Bounds on the lowest ²Bu and ⁴Bu levels of He₂H₃⁴⁺ (flat bow tie, R = 1.5 bohr)

Three electrons move in the continuum around fixed nuclei: the equilateral triangles H(1)–He(1)–H(2) and H(1)–H(3)–He(2), of side R, point in opposite directions from H(1), in one plane, with He(1) on the same side as H(3), where R = 1.5. In atomic units Ĥ = h₁ + h₂ + h₃ + 1/r₁₂ + 1/r₁₃ + 1/r₂₃, with h = −∇²/2 − 1/r_H(1) − 2/r_He(1) − 1/r_H(2) − 1/r_H(3) − 2/r_He(2). Energies omit the nuclear repulsion, 2·1/1.5 + 4·2/1.5 + 2·2/2.598 + 1/3 + 4/3 ≈ 9.873. The point group is C2h, with H(1) at (0, 0, 0), He(1) at (1.50, 0, 0) and H(2) at (0.75, −1.30, 0) and the others placed by symmetry. In each of the sectors ²Bu (transforming like x) and ⁴Bu, the levels are E₀ ≤ E₁ ≤ …, with each multiplet counted once. Enclose E₀.

Bounds are rounded outwards (lower ones and ρ down, upper ones up). Percentage gaps come from the printed numbers.

The simplest bound unites the centres. With the hydrogen-like g_A = −∇²/2 − 7/r_A, h = (1/7)g_H(1) + (2/7)g_He(1) + (1/7)g_H(2) + (1/7)g_H(3) + (2/7)g_He(2), so dropping the repulsion and filling each g's shells gives at least −55.125 for doublets (1s² 2s) and −36.75 for quartets (1s 2s 2p). The states of h below −1.41 are counted by the eigenvalues above 1 of its Birman–Schwinger kernel. Expanding that in 1925 Sturmians, with a bound on the rest, shows that eigenvalue number 21 is at most 0.966, so there are only 20: 7×ag + 7×bu + 4×au + 2×bg. Gaussian orbitals |i⟩ approximate those, and 3×ag + 2×bg + 4×bu + au more allow for correlation. Bounds on their residuals prove h ≥ Σ eᵢ|i⟩⟨i| − 1.41(1 − P), where P projects on all 30. These are the main ones used below, with their radius about the centre of charge, their mean inverse distance from each kind of centre (which shows where they sit) and their e:

orbital | √⟨r²⟩ | ⟨1/r_H(1)⟩ | ⟨1/r_He(1)⟩ | ⟨1/r_H(2)⟩ | e
1ag | 1.36 | 1.02 | 0.98 | 0.63 | −4.709
1bu | 1.59 | 0.71 | 1.19 | 0.58 | −4.404
2ag | 1.50 | 1.10 | 0.95 | 0.60 | −3.429
2bu | 1.67 | 0.72 | 0.57 | 0.83 | −3.205
1au | 1.7 | 0.71 | 0.54 | 0.52 | −2.771
3ag | 1.9 | 0.72 | 0.54 | 0.82 | −2.702
4ag | 2.3 | 0.58 | 0.49 | 0.45 | −2.250
1bg | 2.2 | 0.54 | 0.55 | 0.47 | −2.237

Without repulsion a configuration has its bare energy, the sum of its e. Bazley's projection restores part of the repulsion: by Cauchy–Schwarz, 1/r₁₂ is at least the operator that is (Q r₁₂ Q)⁻¹ on a set Q of orbital pairs and 0 elsewhere. One use of it is to split Ĥ into pairs, as half the sum of hᵢ + hⱼ + 2/rᵢⱼ. Each term is then above −8.291 (³Bu) as a triplet and −8.339 (¹Ag) as a singlet. That gives (3/4)(−8.291 − 8.339) ≥ −12.473 for doublets, which have on average 3/2 pairs of each kind, and (3/2)(−8.291) ≥ −12.437 for quartets, whose three pairs are all triplets. With the three projected repulsions kept together, a state with an electron outside P is only known to lie above the other two electrons' bound plus that electron's −1.41. That is a ceiling on the bounds, at −8.804 − 1.41 = −10.214 for doublets and −8.691 − 1.41 = −10.101 for quartets. With all pairs in Q, the sectors with the lowest bounds are:

sector | lowest configuration | bare | configurations | E₀ ≥
²Bu | (1ag)² 1bu | −4.709 − 4.709 − 4.404 = −13.822 | 2391 | −12.015
²Ag | 1ag (1bu)² | −4.709 − 4.404 − 4.404 = −13.517 | 2390 | −11.715
²Au | (1ag)² 1au | −4.709 − 4.709 − 2.771 = −12.189 | 2105 | −10.564
²Bg | 1ag 1bu 1au | −4.709 − 4.404 − 2.771 = −11.884 | 2104 | −10.415
⁴Bu | 1ag 1bu 2ag | −4.709 − 4.404 − 3.429 = −12.542 | 1036 | −11.037
⁴Ag | 1ag 1bu 2bu | −4.709 − 4.404 − 3.205 = −12.318 | 1050 | −10.895
⁴Bg | 1ag 1bu 1au | −4.709 − 4.404 − 2.771 = −11.884 | 994 | −10.478
⁴Au | 1ag 1bu 1bg | −4.709 − 4.404 − 2.237 = −11.350 | 980 | ceiling

The next bare energies in ²Bu are (1ag)² 2bu at −12.623, 1ag 1bu 2ag at −12.542 and (1bu)² 2bu at −12.013. The next bare energies in ⁴Bu are 1ag 1bu 3ag at −11.815, 1ag 1bu 4ag at −11.363 and 1ag 2ag 2bu at −11.343. With Q limited to pairs of the lowest orbitals (51 s in all), the ceiling and the first two levels' bounds are:

orbitals | ²Bu ceiling | E₀ ≥ | E₁ ≥ | ⁴Bu ceiling | E₀ ≥ | E₁ ≥
2 | −10.247 | −12.156 | −12.149 | −10.129 | −12.149 | −11.422
3 | −10.238 | −12.110 | −12.034 | −10.113 | −11.406 | −11.142
4 | −10.235 | −12.103 | −11.406 | −10.113 | −11.406 | −11.137
6 | −10.228 | −12.091 | −11.038 | −10.110 | −11.134 | −10.951
9 | −10.223 | −12.069 | −11.020 | −10.106 | −11.099 | −10.655
13 | −10.222 | −12.062 | −11.007 | −10.105 | −11.084 | −10.481
20 | −10.220 | −12.054 | −10.999 | −10.105 | −11.075 | −10.461
25 | −10.216 | −12.034 | −10.987 | −10.102 | −11.056 | −10.451
30 | −10.214 | −12.015 | −10.977 | −10.101 | −11.037 | −10.438

For a normalized ψ of K symmetrized correlated Gaussians, λ = ⟨Ĥ⟩ is an upper bound and r = (Ĥ − λ)ψ is the residual. If λ < ρ ≤ E₁, then (Ĥ − E₀)(Ĥ − ρ) ≥ 0, which gives Temple's E₀ ≥ λ − ‖r‖²/(ρ − λ). Even with half its kinetic energy, h is certified to stay above −7.7. So with T the electrons' kinetic energy and any s > 0, Ĥ + c ≥ (T + s)/2 for c = 23.1 + s/2. Dividing the product by Ĥ + c discounts the residual's short wavelengths, and gives the weighted bound E₀ ≥ λ − μ(ρ + c)/(ρ − λ) for a certified μ ≥ 2⟨r|(T + s)⁻¹|r⟩. Both norms are rounded up far enough to cover the rounding of λ.

²Bu has ρ = −10.977, s = 5 and c = 25.6:

K | λ | ‖r‖² | μ | Temple's bound | weighted bound | seconds
2 | −11.592 | 9.61 | 0.398 | −27.3 | −21.056 | 0.3
4 | −11.766 | 8.62 | 0.233 | −22.7 | −16.085 | 0.6
8 | −11.862 | 5.94 | 0.124 | −18.58 | −13.911 | 1.4
16 | −11.913 | 4.65 | 0.0573 | −16.89 | −12.809 | 3.6
32 | −11.937 | 3.12 | 0.0230 | −15.19 | −12.288 | 10
64 | −11.946 | 1.84 | 0.00850 | −13.85 | −12.075 | 35
128 | −11.9497 | 1.07 | 0.00248 | −13.05 | −11.9870 | 140

In the last row ρ − λ = 0.9727, so the weighted bound subtracts 0.00248·14.623/0.9727 ≤ 0.0373.

⁴Bu has ρ = −10.438, s = 5 and c = 25.6:

K | λ | ‖r‖² | μ | Temple's bound | weighted bound | seconds
2 | −10.767 | 10.5 | 0.271 | −42.7 | −23.257 | 0.2
4 | −10.877 | 7.51 | 0.140 | −28.0 | −15.713 | 0.5
8 | −10.941 | 6.65 | 0.0941 | −24.2 | −13.778 | 1.3
16 | −10.980 | 4.26 | 0.0410 | −18.84 | −12.127 | 3.0
32 | −11.002 | 2.75 | 0.0153 | −15.88 | −11.414 | 10
64 | −11.008 | 1.50 | 0.00513 | −13.64 | −11.145 | 35
128 | −11.0102 | 0.935 | 0.00130 | −12.65 | −11.0447 | 140

In the last row ρ − λ = 0.5722, so the weighted bound subtracts 0.00130·15.162/0.5722 ≤ 0.0345.

Here are the lower bounds together. In brackets is each one's gap to the best upper bound, relative to the ionization energy (the ion's ground energy, from a separate trial function, less this level's upper bound: −8.791 + 11.949 = 3.158 for ²Bu) and the mean electron repulsion (1.485 for ⁴Bu).

method | ²Bu | ⁴Bu
united centres | −55.125 (1367%) | −36.75 (1733%)
bare | −13.822 (59%) | −12.542 (103%)
pairs | −12.473 (17%) | −12.437 (96%)
Bazley, 30 orbitals | −12.015 (2.1%) | −11.037 (1.8%)
Temple | −13.05 (35%) | −12.65 (110%)
weighted | −11.9870 (1.2%) | −11.0447 (2.3%)
E₀ ∈ | [−11.9870, −11.9497] | [−11.037, −11.0102]

⁴Bu − ²Bu is in [0.9127, 0.9768], and the first row whose bound on ⁴Bu proves that order is "Bazley, 30 orbitals". Adding at least 9.872 for the centres puts ²Bu above −2.115, at least 2.732 above separated ground-state He + He⁺ + H⁺ + H⁺ + H⁺ (at most −(2 − 5/16)² − 2 ≤ −4.847, by a screened 1s² trial function). Adding at least 9.872 for the centres puts ⁴Bu above −1.165, at least 3.335 above separated ground-state He⁺ + He⁺ + H + H⁺ + H⁺ (−2 − 2 − 1/2 = −4.5). The lowest doublet is ²Bu, as the same methods give ²Ag ≥ −11.715, ²Au ≥ −10.564 and ²Bg ≥ −10.415. The lowest quartet is ⁴Bu, as the same methods give ⁴Ag ≥ −10.895, ⁴Bg ≥ −10.478 and at least −10.101 in every other sector. The last trial functions have these means, which are not bounds (Σ runs over the electrons or their pairs, and equivalent centres are averaged):

state | kinetic energy | r₁₂ | Σ1/rᵢⱼ | Σ1/r_H(1) | Σ1/r_He(1) | Σ1/r_H(2)
²Bu | 4.763 | 2.22 | 1.746 | 2.606 | 3.051 | 1.825
⁴Bu | 5.992 | 2.36 | 1.485 | 2.670 | 3.057 | 1.796